Zero-range trimers of two neutrons in a spin singlet and a ¹⁷B core

Two neutrons in a spin singlet and a ¹⁷B core are at rest in the continuum, with orbital angular momentum L = 0. Units are MeV and fm, with ħ²/2m = 20.74 and 1.23. The n–¹⁷B and n–n pairs have zero-range s-wave forces, which act only while the third particle's wave number q is below Λ = 1.2. The scattering length is a₁ = −3, −10, −20, ∞, 50, 15 or 6 for the first, with a₂ = −18.7. Enclose the trimers' energies E = −B.

Bounds and ranges are rounded outwards (lower ends down, upper ends up), with λ and each entry of Schur's maximum rounded up. Percentage excesses come from the printed bounds.

Counting levels. Below the dimer threshold, the number of levels under −B equals the number of eigenvalues above 1 of the Skorniakov–Ter-Martirosian kernel K(q, q′) on 0 < q < Λ (Birman–Schwinger). With k = ħ²/2m, a pair ij and its spectator l have kinetic energy κp² + νq², where κ = kᵢ + kⱼ and ν = kₗ + kᵢkⱼ/κ, and d(q) is the pair's inverse scattering amplitude. Passing a particle k from a pair κ to a pair κ′ contributes w/(π sin φ) times the Legendre function Q₀(z) = artanh(1/z), where sin φ = k/√(κκ′) and w counts the exchanges:
n–¹⁷B has κ = 21.97 and ν ≈ 21.90, so d₁(q) = √(0.9969q² + 0.04552B) − 1/a₁;
n–n has κ = 41.48 and ν = 11.6, so d₂(q) = √(0.2797q² + 0.02411B) − 1/a₂;
w = 1 and sin φ ≈ 0.05599 give K₁₁ ≈ 5.686 Q₀[(21.97q² + 21.97q′² + B)/(2.46qq′)]/√(d₁(q) d₁(q′));
w = √2 and sin φ ≈ 0.6870 give K₁₂ ≈ 0.6552 Q₀[(41.48q² + 21.97q′² + B)/(41.48qq′)]/√(d₁(q) d₂(q′)).
K is symmetric, and its other blocks vanish. These decimals are rounded, and everything is calculated from the unrounded κ, ν and sin φ.

Scale invariance. At B = 1/a = 0 and without the cut-off, each block multiplies q^(is − 1/2) by 2w sinh(φs)/[s sin 2φ cosh(πs/2)], with q measured in units of √κ. At s = 0 these form the matrix [1.0021, 2.1456; 2.1456, 0], whose top eigenvalue is at most λ = 2.705. It falls to 1 at s₀ ∈ [1.11362, 1.11363], so when every a is infinite there is an Efimov tower, with energy ratios tending to exp(2π/s₀) ≈ 282. Since Q₀ is positive and falls as B grows, Schur's test rules out levels below −B if d(q) ≥ λq√(ν/κ) for all q < Λ. Take a₁ = −20. The worst q is Λ, so B ≤ max of κ(λΛ√(ν/κ) + 1/a)² − νΛ², that is of 193 and 98.1.

Sharper tests. A trace of K² or K⁴ below 1 also excludes levels. For two-sided bounds, K is interpolated at n Gauss points on each of about 6 panels (more at shallower depths). Analyticity bounds the error in the Hilbert–Schmidt norm by a δ ∝ 3⁻ⁿ, and no eigenvalue moves by more. For the lowest level:
test | B ≥ | B ≤ | its excess over the best lower bound | time
Schur's test | – | 193 | 17730% | <0.01 s
tr K² < 1 | – | 2.26 | 109% | 0.06 s
tr K⁴ < 1 | – | 1.28 | 18% | 0.07 s
n = 7, δ ≈ 0.089 | 0.57 | 1.9 | 76% | 0.08 s
n = 10, δ ≈ 0.0033 | 1.05 | 1.11 | 2.5% | 0.1 s
n = 14, δ ≈ 4.1×10⁻⁵ | 1.0821 | 1.0828 | 0.035% | 0.1 s
n = 19, δ ≈ 1.7×10⁻⁷ | 1.082423 | 1.082429 | 0.00055% | 0.2 s
At that level K's largest eigenvalues in size are about 1.000, −0.620, 0.207, −0.136 and 0.046; all but the 1 are slack in the traces. The leading eigenvector is 62% n–¹⁷B and 38% n–n. As the depth below threshold shrinks, the three highest eigenvalues rise (uncertified; the trace runs over all, unrounded):
depth | first | second | third | tr K²
100 | 0.0667 | 0.00053 | 6.3×10⁻⁶ | 0.006186
10 | 0.4609 | 0.0354 | 0.00340 | 0.2951
1 | 1.016 | 0.2149 | 0.0483 | 1.499
0.1 | 1.327 | 0.4431 | 0.1487 | 2.747
0.01 | 1.427 | 0.5760 | 0.2397 | 3.367
0.0001 | 1.447 | 0.6214 | 0.2912 | 3.579
1×10⁻⁶ | 1.447 | 0.6222 | 0.2927 | 3.585

The spectrum, with n = 19 (14 for the last column) and up to five levels. Depths are measured from the threshold.
a₁ | threshold B | depths of the levels | any other is shallower than
−3 | 0 | [0.001922, 0.001925] | 3×10⁻⁸
−10 | 0 | [0.8020, 0.8021] | 3×10⁻⁸
−20 | 0 | [1.082, 1.083] | 3×10⁻⁸
∞ | 0 | [1.405, 1.406]; [5.273×10⁻⁵, 5.274×10⁻⁵] | 3×10⁻⁸
50 | 0.008788 | [1.538, 1.539]; [0.002083, 0.002084] | 9×10⁻⁷
15 | 0.09764 | [1.809, 1.810] | 1×10⁻⁵
6 | 0.6103 | [2.216, 2.217] | 6×10⁻⁵
At a₁ = −3, −10 and −20 the trimer is Borromean, as no pair binds.